Consistent marginals for the spin-(1, ½, ½) Heisenberg double sawtooth chain

Each cell n ∈ ℤ has spins aₙ, bₙ and cₙ of lengths 1, ½ and ½ (ħ = 1), and

H = Σₙ [aₙ·bₙ + aₙ·cₙ + bₙ·aₙ₊₁ + cₙ·aₙ₊₁ + 0.5 aₙ·aₙ₊₁].

Bound the ground-state energy per cell, e, by requiring a cluster's density matrix to look translation invariant.

Gaps and percentages come from the printed, rounded numbers, unless stated otherwise.

On the consecutive sites a₁, b₁, c₁, a₂, b₂, c₂, a₃ (written a₁…a₃), sharing each term equally among its copies gives

K = (1/2) (a₁·b₁ + a₂·b₂ + a₁·c₁ + a₂·c₂ + b₁·a₂ + b₂·a₃ + c₁·a₂ + c₂·a₃) + (1/4) (a₁·a₂ + a₂·a₃),

whose translates add up to H. The lowest sectors of K begin at −2.486205 for total spin 0 (13 multiplets), −2.485749 for 1 (30) and −1.825 for 2 (29). So e ≥ −2.48621 (bounds are verified and rounded outwards). Averaged over translations, the true state has the same reduced density matrix (marginal) on a₁…a₂ and a₂…a₃, and minimizing ⟨K⟩ under that condition raises the bound to −2.47629. To see what matters, each row below requires one more operator to have the same mean on all its copies in the cluster. Each was picked for its gain and simplicity, from up to 13 tried at that step.

operator | copies' means in the previous optimal density matrix | e ≥ | part of the full gain so far | lost if only this row is dropped (from unrounded values)
aₙ·bₙ | −0.684, −0.618 | −2.48521 | 10% | 9%
cₙ·aₙ₊₁ | −0.60, −0.71 | −2.47855 | 77% | 9%
{bₙ·aₙ, aₙ·cₙ} (anticommutator) | 0.594, 0.616 | −2.47845 | 78% | 17%
{bₙ·aₙ₊₁, aₙ₊₁·cₙ} (anticommutator) | 0.622, 0.581 | −2.47733 | 90% | 17%
aₙ·cₙ | −0.690, −0.685 | −2.47716 | 91% | 9%
bₙ·aₙ₊₁ | −0.690, −0.699 | −2.47629 | 100% | 9%

The multipliers of these conditions add terms that cancel between translates. Rounded, they give the certificate

K′ = 0.3 a₁·b₁ + 0.7 a₂·b₂ + 0.3 a₁·c₁ + 0.7 a₂·c₂ + 0.7 b₁·a₂ + 0.3 b₂·a₃ + 0.7 c₁·a₂ + 0.3 c₂·a₃ + 0.25 a₁·a₂ + 0.25 a₂·a₃ − 0.08 {b₁·a₁, a₁·c₁} + 0.08 {b₂·a₂, a₂·c₂} + 0.08 {b₁·a₂, a₂·c₁} − 0.08 {b₂·a₃, a₃·c₂}.

The lowest sectors of K′ begin at −2.476482 for total spin 0, −2.476255 for 1 and −2.119 for 2. So e ≥ −2.47649. The last row's −2.47629 uses the multipliers before rounding, in a separate certificate.

Matrix-product states of bond dimension χ give e ≤ −2.151 (χ = 2), −2.453 (χ = 4), −2.4676 (χ = 8) and −2.46906 (χ = 16 to 32). The best product state found has −1.50000, so the correlation energy is about 0.96906. The table's three lower bounds impose no condition, equal means for the terms of H, and equal marginals. The gap from the third to −2.46906 is given relative to the correlation energy.

best cluster tried of each length | states | no condition | terms of H | marginals | gap | time
a₁…a₂ | 36 | −2.5 | −2.5 | −2.5 | 3.2% | 0.05 s
a₁…b₂ | 72 | −2.710 | −2.5 | −2.5 | 3.2% | 0.07 s
a₁…c₂ | 144 | −2.569 | −2.5 | −2.5 | 3.2% | 0.08 s
a₁…a₃ | 432 | −2.48621 | −2.4785 | −2.47629 | 0.75% | 0.2 s
a₁…b₃ | 864 | −2.605 | −2.4785 | −2.4740 | 0.51% | 0.2 s
a₁…c₃ | 1728 | −2.521 | −2.4775 | −2.4740 | 0.51% | 0.5 s
a₁…a₄ | 5184 | −2.481 | −2.4733 | −2.46985 | 0.082% | 5 s

Hence −2.46985 ≤ e ≤ −2.46906. The lower bound comes from the marginals on a₁…a₄, by a separate certificate that is not printed. On a₁…a₄, operators outside H close 81% of the gap left at −2.4733.

uncertified mean | optimum on 7 spins | on 10 | trial state
aₙ·bₙ | −0.690 | −0.688 | −0.686
aₙ·cₙ | −0.690 | −0.688 | −0.686
bₙ·aₙ₊₁ | −0.690 | −0.688 | −0.686
cₙ·aₙ₊₁ | −0.690 | −0.688 | −0.686
aₙ·aₙ₊₁ | 0.569 | 0.566 | 0.550
{bₙ·aₙ, aₙ·cₙ} | 0.529 | 0.500 | 0.482
{bₙ·aₙ₊₁, aₙ₊₁·cₙ} | 0.529 | 0.500 | 0.482

The optimum has entropy 2.00 bits on a₁…a₃ but 2.09 on a₁…a₂, a drop that no translation-invariant state can have. On a₁…a₄ the drop is 0.088 bits.

With coefficient g on O = aₙ·aₙ₊₁, equal marginals within a₁…c₃ and freshly optimized trial states with χ ≤ 16 give:

g | e ≥ | e ≤ | product state | gap | ⟨O⟩ at the optimum | in the trial state
0.25 | −2.663 | −2.623 | −1.750 | 4.6% | 0.806 | 0.676
0.5 | −2.4740 | −2.46906 | −1.50000 | 0.51% | 0.688 | 0.550
0.75 | −2.3692 | −2.3593 | −1.4167 | 1.1% | 0.253 | 0.297
1 | −2.364 | −2.338 | −1.500 | 3.1% | −0.246 | −0.159
1.5 | −2.710 | −2.616 | −1.833 | 12% | −0.987 | −0.846